Local energies for the spin-1 XXZ model on an octahedron

The bonds ⟨ij⟩ are 1–2, 1–3, 1–4, 1–5, 2–3, 2–4, 2–6, 3–5, 3–6, 4–5, 4–6, 5–6. H = Σ J [Δ SᵢᶻSⱼᶻ − SᵢˣSⱼˣ − SᵢʸSⱼʸ], in the sector whose total Sᶻ is N below its maximum. Enclose the lowest eigenvalue E₀ for
  (a) N = 5; J = 2; Δ = 1
  (b) N = 5; J = 2; Δ = 0

Bounds are rounded outwards (lower ones down, upper ones up). Percentages come from the rounded numbers as printed.

(a) Label each site by its number m of steps down from Sᶻ = 1, and write each coefficient as ψ times the root of the product of the binomial coefficients C(2, m). No off-diagonal element is positive, so by Perron–Frobenius some ground state is nonnegative and has every symmetry. Up to the site permutations (1 2 3 6 5 4), (1 6) and (1 2 6 5), the amplitudes (with their weights) are ψ₁ on 221000 (48), ψ₂ on 220010 (48), ψ₃ on 211100 (192), ψ₄ on 211001 (192), ψ₅ on 210011 (96), ψ₆ on 210002 (24), ψ₇ on 111110 (192). The weight w counts the configurations that share an amplitude, times that product. H is symmetric for the squared norm Σ wψ², and ⟨H⟩ = Σ wψ(Hψ)/Σ wψ². On the amplitudes, H acts as
  (Hψ)₁ = −4ψ₁ − 4ψ₂ − 8ψ₃ − 8ψ₄
  (Hψ)₂ = −4ψ₁ − 6ψ₂ − 8ψ₃ − 8ψ₄ − 4ψ₅ − 2ψ₆
  (Hψ)₃ = −2ψ₁ − 2ψ₂ − 6ψ₃ − 8ψ₄ − 2ψ₅ − 4ψ₇
  (Hψ)₄ = −2ψ₁ − 2ψ₂ − 8ψ₃ − 2ψ₄ − 4ψ₅ − 2ψ₆ − 8ψ₇
  (Hψ)₅ = −2ψ₂ − 4ψ₃ − 8ψ₄ − 8ψ₅ − 2ψ₆ − 8ψ₇
  (Hψ)₆ = −4ψ₂ − 16ψ₄ − 8ψ₅ − 12ψ₆
  (Hψ)₇ = −4ψ₃ − 8ψ₄ − 4ψ₅ − 8ψ₇
The row sums are −24, −32, −24, −28, −32, −40, −24, so E₀ ≥ −40 (Gershgorin).

For any positive ψ, the lowest level is a weighted average of the entry-by-entry ratios Hψ/ψ, as the overlap of ψ with that nonnegative ground state shows. So the least ratio is a lower bound (Barta), while ⟨H⟩ is an upper bound. ψ = (2, 3, 2, 3, 3, 5, 2) gives Hψ = (−60, −88, −60, −70, −88, −144, −60), with ratios of about −30, −29.33, −30, −23.33, −29.33, −28.8, −30. The least gives E₀ ≥ −30, and ⟨H⟩ = (−5760 − 12672 − 23040 − 40320 − 25344 − 17280 − 23040)/(192 + 432 + 768 + 1728 + 864 + 600 + 768) = −6144/223 ≤ −27.5515.

ψ = (4, 6, 4, 5, 6, 10, 4) gives Hψ = (−112, −168, −112, −138, −168, −272, −112), with ratios −28, −28, −28, −27.6, −28, −27.2, −28. The least gives E₀ ≥ −28, and ⟨H⟩ = (−21504 − 48384 − 86016 − 132480 − 96768 − 65280 − 86016)/(768 + 1728 + 3072 + 4800 + 3456 + 2400 + 3072) = −5588/201 ≤ −27.8009.

ψ = (26, 39, 26, 32, 39, 62, 26) gives Hψ = (−724, −1082, −724, −890, −1082, −1724, −724), with ratios of about −27.85, −27.74, −27.85, −27.81, −27.74, −27.81, −27.85. The least gives E₀ ≥ −362/13 ≥ −27.8462, and ⟨H⟩ = (−903552 − 2025504 − 3614208 − 5468160 − 4051008 − 2565312 − 3614208)/(32448 + 73008 + 129792 + 196608 + 146016 + 92256 + 129792) ≤ −27.8052.

Hence −27.8462 ≤ E₀ ≤ −27.8052, a gap of 0.21% of the trial energy's depth below the best unsymmetrized configuration (at −8). Numerically (uncertified) E₀ ≈ −27.8053, so the lower bound has over 99% of the slack.

(b) Now
  (Hψ)₁ = −4ψ₁ − 4ψ₂ − 8ψ₃ − 8ψ₄
  (Hψ)₂ = −4ψ₁ − 2ψ₂ − 8ψ₃ − 8ψ₄ − 4ψ₅ − 2ψ₆
  (Hψ)₃ = −2ψ₁ − 2ψ₂ − 6ψ₃ − 8ψ₄ − 2ψ₅ − 4ψ₇
  (Hψ)₄ = −2ψ₁ − 2ψ₂ − 8ψ₃ − 4ψ₅ − 2ψ₆ − 8ψ₇
  (Hψ)₅ = −2ψ₂ − 4ψ₃ − 8ψ₄ − 4ψ₅ − 2ψ₆ − 8ψ₇
  (Hψ)₆ = −4ψ₂ − 16ψ₄ − 8ψ₅ − 4ψ₆
  (Hψ)₇ = −4ψ₃ − 8ψ₄ − 4ψ₅ − 8ψ₇
The row sums are −24, −28, −24, −26, −28, −32, −24, so E₀ ≥ −32.

ψ = (4, 5, 4, 5, 5, 6, 4) gives Hψ = (−108, −130, −108, −114, −130, −164, −108), with ratios of about −27, −26, −27, −22.8, −26, −27.33, −27. The least gives E₀ ≥ −82/3 ≥ −27.3334, and ⟨H⟩ = (−20736 − 31200 − 82944 − 109440 − 62400 − 23616 − 82944)/(768 + 1200 + 3072 + 4800 + 2400 + 864 + 3072) = −8610/337 ≤ −25.5489.

ψ = (9, 11, 9, 10, 11, 14, 9) gives Hψ = (−232, −282, −232, −256, −282, −348, −232), with ratios of about −25.78, −25.64, −25.78, −25.6, −25.64, −24.86, −25.78. The least gives E₀ ≥ −232/9 ≥ −25.7778, and ⟨H⟩ = (−100224 − 148896 − 400896 − 491520 − 297792 − 116928 − 400896)/(3888 + 5808 + 15552 + 19200 + 11616 + 4704 + 15552) ≤ −25.6440.

ψ = (57, 69, 57, 63, 69, 85, 57) gives Hψ = (−1464, −1772, −1464, −1610, −1772, −2176, −1464), with ratios of about −25.68, −25.68, −25.68, −25.56, −25.68, −25.6, −25.68. The least gives E₀ ≥ −488/19 ≥ −25.6843, and ⟨H⟩ = (−4005504 − 5868864 − 16022016 − 19474560 − 11737728 − 4439040 − 16022016)/(155952 + 228528 + 623808 + 762048 + 457056 + 173400 + 623808) ≤ −25.6462.

Hence −25.6843 ≤ E₀ ≤ −25.6462, a gap of 0.15% of the trial energy's depth below the best unsymmetrized configuration (at 0). Numerically E₀ ≈ −25.6464, so the lower bound has over 99% of the slack.